A Schur complement for two bosons and an impurity on a tetrahedron

The bonds ⟨ij⟩ are 1–2, 1–3, 1–4, 2–3, 2–4, 3–4. Two bosons hop with amplitude −t and an impurity with −t′. Two bosons on one site have energy U, and each boson on the impurity's site adds V. Enclose the lowest eigenvalue E₀ for
  (a) t = 2; t′ = 4; U = 2; V = 1
  (b) t = 2; t′ = 4; U = 8; V = 3
  (c) t = 2; t′ = 1; U = 8; V = −2

Bounds, including intermediate ones, are rounded outwards (lower ones down, upper ones up). Percentages come from the rounded numbers as printed.

(a) Let ψ depend on the particles' sites, in the order named. No off-diagonal element is positive, so by Perron–Frobenius some ground state is nonnegative and has every symmetry. Up to the site permutations (1 2 3 4) and (1 2), and exchanging the bosons, the amplitudes (with their weights) are ψ₁ on [1,1,1] (4), ψ₂ on [1,1,2] (12), ψ₃ on [1,2,1] (24), ψ₄ on [1,2,3] (24). The weight w counts the configurations that share an amplitude. H is symmetric for the squared norm Σ wψ², and ⟨H⟩ = Σ wψ(Hψ)/Σ wψ². On the amplitudes, H acts as
  (Hψ)₁ = 4ψ₁ − 12ψ₂ − 12ψ₃
  (Hψ)₂ = −4ψ₁ − 6ψ₂ − 4ψ₃ − 8ψ₄
  (Hψ)₃ = −2ψ₁ − 2ψ₂ − 7ψ₃ − 12ψ₄
  (Hψ)₄ = −4ψ₂ − 12ψ₃ − 8ψ₄

Single out ψ₄, which has the lowest diagonal entry. Call its index a, and write Hₐₖ for the coefficient of ψₖ in (Hψ)ₐ. The block Q of the other amplitudes has no positive off-diagonal element. So for any positive vector u, it exceeds the diagonal matrix of the ratios dₖ = (Qu)ₖ/uₖ by a sum of squares. Eliminating those amplitudes then proves H ≥ E, if E is below every dₖ and Σₖ HₐₖHₖₐ/(dₖ − E) ≤ Hₐₐ − E. With u = (1, …, 1) the ratios are −20, −14, −11, and E = −23.24 passes:
  32/(−14 + 23.24) + 144/(−11 + 23.24) ≤ 15.2280 ≤ −8 + 23.24 = 15.24.

With u = (8, 8, 9) the ratios are −43/2, −29/2, −95/9, and E = −23.15 passes:
  32/(−29/2 + 23.15) + 144/(−95/9 + 23.15) ≤ 15.1331 ≤ −8 + 23.15 = 15.15.

For an upper bound, ψ = (6, 6, 7, 7) has Hψ = (−132, −144, −157, −164) and ⟨H⟩ = (−3168 − 10368 − 26376 − 27552)/(144 + 432 + 1176 + 1176) = −2811/122 ≤ −23.0409. Second-order perturbation theory, Hₐₐ − Σₖ HₐₖHₖₐ/(Hₖₖ − Hₐₐ), gives −8 − 16 − 144 = −168, provably too low.

Hence −23.15 ≤ E₀ ≤ −23.0409, a gap of 0.47% of the trial energy's depth below the best unsymmetrized configuration (at 0). Numerically (uncertified) E₀ ≈ −23.0582, so the lower bound has 84% of the slack.

(b) Now
  (Hψ)₁ = 14ψ₁ − 12ψ₂ − 12ψ₃
  (Hψ)₂ = −4ψ₁ − 4ψ₃ − 8ψ₄
  (Hψ)₃ = −2ψ₁ − 2ψ₂ − 5ψ₃ − 12ψ₄
  (Hψ)₄ = −4ψ₂ − 12ψ₃ − 8ψ₄

Single out ψ₄. With u = (1, …, 1) the ratios are −10, −8, −9, and E = −21.69 passes:
  32/(−8 + 21.69) + 144/(−9 + 21.69) ≤ 13.6850 ≤ −8 + 21.69 = 13.69.

With u = (5, 6, 8) the ratios are −98/5, −26/3, −31/4, and E = −21.23 passes:
  32/(−26/3 + 21.23) + 144/(−31/4 + 21.23) ≤ 13.2296 ≤ −8 + 21.23 = 13.23.

For an upper bound, ψ = (4, 5, 7, 8) has Hψ = (−88, −108, −149, −168) and ⟨H⟩ = (−1408 − 6480 − 25032 − 32256)/(64 + 300 + 1176 + 1536) ≤ −21.1885. Second-order perturbation theory gives −8 − 4 − 48 = −60, provably too low.

Hence −21.23 ≤ E₀ ≤ −21.1885, a gap of 0.20% of the trial energy's depth below the best unsymmetrized configuration (at 0). Numerically E₀ ≈ −21.1908, so the lower bound has 94% of the slack.

(c) Now
  (Hψ)₁ = 4ψ₁ − 3ψ₂ − 12ψ₃
  (Hψ)₂ = −ψ₁ + 6ψ₂ − 4ψ₃ − 8ψ₄
  (Hψ)₃ = −2ψ₁ − 2ψ₂ − 7ψ₃ − 6ψ₄
  (Hψ)₄ = −4ψ₂ − 6ψ₃ − 5ψ₄

Single out ψ₃. With u = (1, …, 1) the ratios are 1, −3, −9, and E = −15.08 passes:
  24/(1 + 15.08) + 8/(−3 + 15.08) + 36/(−9 + 15.08) ≤ 8.0759 ≤ −7 + 15.08 = 8.08.

With u = (3, 2, 3) the ratios are 2, −15/2, −23/3, and E = −14.69 passes:
  24/(2 + 14.69) + 8/(−15/2 + 14.69) + 36/(−23/3 + 14.69) ≤ 7.6765 ≤ −7 + 14.69 = 7.69.

For an upper bound, ψ = (5, 4, 7, 6) has Hψ = (−76, −57, −103, −88) and ⟨H⟩ = (−1520 − 2736 − 17304 − 12672)/(100 + 192 + 1176 + 864) = −778/53 ≤ −14.6792. Second-order perturbation theory gives −7 − 24/11 − 8/13 − 18 ≈ −27.797, provably too low.

Hence −14.69 ≤ E₀ ≤ −14.6792, a gap of 0.085% of the trial energy's depth below the best unsymmetrized configuration (at −2). Numerically E₀ ≈ −14.6807, so the lower bound has 86% of the slack.